Temple and Schur bounds for Cu₃Fe as a cubane

Sites 1, 2, 3 are Cu²⁺ (s = 1/2); site 4 is Fe³⁺ (s = 5/2). H = Σ J Sᵢ·Sⱼ over 6 bonds (model values, cm⁻¹):
J = 40 on 1–4, 3–4
J = 35 on 2–4
J = 10 on 1–2, 1–3, 2–3
Bound E(S), the lowest energy of total spin S, and find the ground state's spin.

Bounds are rounded outwards (lower ones down, upper ones up), and the squared elements w and the terms of Schur's sum are rounded up. Errors and differences come from the printed numbers.

With S(…) summing spins, H is H₀ = 10 S₁·S₃ + 10 S(1,3)·S₂ + 40 S(1,2,3)·S₄ plus V = −5 S₂·S₄. If S(1,3) and S(1,2,3) have spins a and b, H₀ has Kambe's levels ε = −15 b(b+1) + 20 S(S+1) − 186.25. Also −5 S₂·S₄ ≥ −5×(1/2)×(5/2) = −6.25.

By Weyl, a sector's nth level is at least its nth ε − 6.25; ρ is this bound for n = 2. Its first Kambe state has ⟨H⟩ = η ≥ E, where each bond of V adds J × projection factors × the dot product of the groups it joins. V's squared elements w to other states follow from 6j symbols, and only nonzero ones are listed. Temple gives E ≥ η − Σw/(ρ − η) if η < ρ. The Schur complement gives E ≥ L if L < ρ and Σ w/(ε − 6.25 − L) ≤ η − L.

S = 2, 3 multiplets: (a, b) = (1, 3/2) at ε = −122.5, (0, 1/2) at −77.5, (1, 1/2) at −77.5.
  η = −122.5 − 5×(1/3)×(−13/4) = −1405/12, between −117.083334 and −117.083333, and ρ = −83.75.
  To (1, 1/2) at −77.5: w = 5²×14/9 < 38.88889
  Temple: E ≥ −117.083334 − 38.88889/33.333333 ≥ −118.26.
  Schur: L = −118.212 works, as 38.88889/34.462 ≤ 1.128458 ≤ 1.128666.

S = 1, 1 multiplet: (a, b) = (1, 3/2) at ε = −202.5.
  η = −202.5 − 5×(1/3)×(−21/4) = −193.75, which is E.

Diagonalization certifies −118.11492 ≤ E(2) ≤ −118.11491. Errors from that upper end, relative to η − E ≈ −117.083333 + 118.11491 = 1.031577, with Schur and Ritz keeping the lowest Kambe states exactly:
  Weyl: ≥ −128.75 (1031%)
  Temple: ≥ −118.26 (14%)
  1 state: ≥ −118.212 (9.4%), ≤ −117.083333 (100%)
With the true second level, about −79.38508, in place of ρ, Temple's formula would give −117.083333 − 38.88889/37.698253 ≈ −118.11492, an error of <0.01%.

For other spins Weyl gives E(3) ≥ −8.75 from (1, 3/2), E(4) ≥ 151.25 from (1, 3/2). So S = 1 is lowest, by between −118.11492 + 193.75 = 75.63508 and −118.11491 + 193.75 = 75.63509 cm⁻¹.